Enclosing the natural occupation numbers of MgCl⁻

MgCl⁻ has a bond of 2.42 Å, with z pointing from Mg to Cl. Ĥ is the Coulomb Hamiltonian of 10 electrons (20 more are frozen) in 8 orbitals: 7σ² 8σ² 3π⁴ 9σ² of Hartree–Fock (RHF) in aug-cc-pVDZ, and the 3 virtual combinations closest to the ANO-RCC-MB space. Its rounded integrals define a finite-basis problem, not the continuum one. Energies are in mEh, with totals counted from E(RHF) = −659.212 Eh. The Fock levels are 7σ −843 (92% on Cl), 8σ −286 (91% on Cl), 3π −250 (97% on Cl), 9σ −52 (96% on Mg), 4π 243 (97% on Mg) and 10σ 350 (87% on Mg). Percentages are uncertified weights of orbitals on atoms and, below, of vectors in excitations i → a of the RHF determinant (only the largest are listed).

ψ is the lowest of 328 ¹A₁ states (in C₂v), and n₁ ≥ … ≥ n₈ are the eigenvalues of its spin-summed one-electron density matrix. Given sharp floors L under its energy and β under the next level, bound them from the energies E and occupations of trial states φ: configuration interaction truncated by excitation rank. Bounds are rounded outwards. Widths are taken from the printed bounds; other table entries, intermediate steps and diagnostics use unrounded values.

As an exception, sums of occupations come from their rounded bounds. The margin (±) from Weyl's inequality is rounded up.

The second ¹A₁ level (82% 9σ → 10σ), rounded down, is β = 226. A verified Cholesky factorization of Ĥ − β plus a rank-one term proves that only ψ lies below it (this step needs the whole matrix, and is not timed below). A converged Temple bound gives L ≈ −22.822. By Eckart, the angle between φ and ψ has sin²θ ≤ (E − L)/(β − L). Half of any orbital's occupation is a probability, sin²α, and no measurement separates two states by more than their angle, so α moves by at most θ. By min–max this holds for each n_k.

CISD lies 0.46117 above L, so θ ≤ arcsin √(0.46117/248.822) ≈ 0.04307. Its n₆ = 0.0514 has α = 0.1610, so ψ's lies between 2 sin²(0.1610 − θ) and 2 sin²(0.1610 + θ), in [0.027, 0.083]. Its n₅ = 1.8942 has α = 1.3387, so ψ's lies between 2 sin²(1.3387 − θ) and 2 sin²(1.3387 + θ), in [1.852, 1.930]. Weyl's inequality with the trace distance gives only n₆ = 0.0514 ± 0.0862, which does not even prove it positive. The last column divides by the uncertified true n₆ = 0.0530.
φ | dimension | ms to find φ | E − L | θ ≤ | true θ (uncertified) | n₅ of φ | of ψ | n₆ of φ | of ψ | width/n₆
RHF | 1 | <0.1 | 22.8 | 0.308 | 0.25 | 2 | [1.816, 2] | 0 | [0, 0.184] | 3.5
CISD | 44 | 0.6 | 0.461 | 0.0431 | 0.021 | 1.8942 | [1.852, 1.930] | 0.0514 | [0.027, 0.083] | 1.1
CISDT | 127 | 2 | 0.213 | 0.0293 | 0.013 | 1.8936 | [1.865, 1.919] | 0.0519 | [0.034, 0.073] | 0.74
CISDTQ | 251 | 6 | 0.00295 | 0.00345 | 0.0012 | 1.8915 | [1.8883, 1.8946] | 0.0530 | [0.0508, 0.0553] | 0.085

With CISDTQ's θ ≤ 0.00345:
occupation | φ's natural orbital | in φ | α | in ψ
n₁ | 83% 7σ | 2.0000 | 1.5659 | [1.99985, 2]
n₂, n₃ | 100% 3π | 1.9976 | 1.5361 | [1.99708, 1.99805]
n₄ | 81% 8σ | 1.9960 | 1.5258 | [1.9953, 1.9966]
n₅ | 98% 9σ | 1.8915 | 1.3357 | [1.8883, 1.8946]
n₆, n₇ | 100% 4π | 0.0530 | 0.1635 | [0.0508, 0.0553]
n₈ | 100% 10σ | 0.0114 | 0.0757 | [0.0104, 0.0126]

The weak occupations, from n₆ on, add up to [0.112, 0.124], while 10 less the others gives [0.1127, 0.1224]. Between 0.02 and 1.98, a common rule for choosing active orbitals, lie n₅ to n₇, and provably no others. Lowering L by 0.1 would widen n₆ to [0.040, 0.067], by 1 to [0.019, 0.102] and by 10 to [0, 0.251].

Varying Mg–Cl, with new orbitals, CISDTQ gives:
Mg–Cl | E − L | β − L | θ ≤ | n₅ of φ | of ψ | n₆ of φ | of ψ
2.10 Å | 0.00219 | 261 | 0.00290 | 1.9051 (9σ) | [1.9025, 1.9076] | 0.0476 (4π) | [0.0458, 0.0494]
2.42 Å | 0.00295 | 249 | 0.00345 | 1.8915 (9σ) | [1.8883, 1.8946] | 0.0530 (4π) | [0.0508, 0.0553]
2.80 Å | 0.00287 | 232 | 0.00352 | 1.8795 (9σ) | [1.8761, 1.8829] | 0.0564 (4π) | [0.0540, 0.0588]
3.30 Å | 0.00117 | 218 | 0.00232 | 1.8692 (9σ) | [1.8668, 1.8715] | 0.0571 (4π) | [0.0555, 0.0587]
3.90 Å | 0.000150 | 210 | 0.000844 | 1.8612 (9σ) | [1.8603, 1.8621] | 0.0561 (4π) | [0.0555, 0.0567]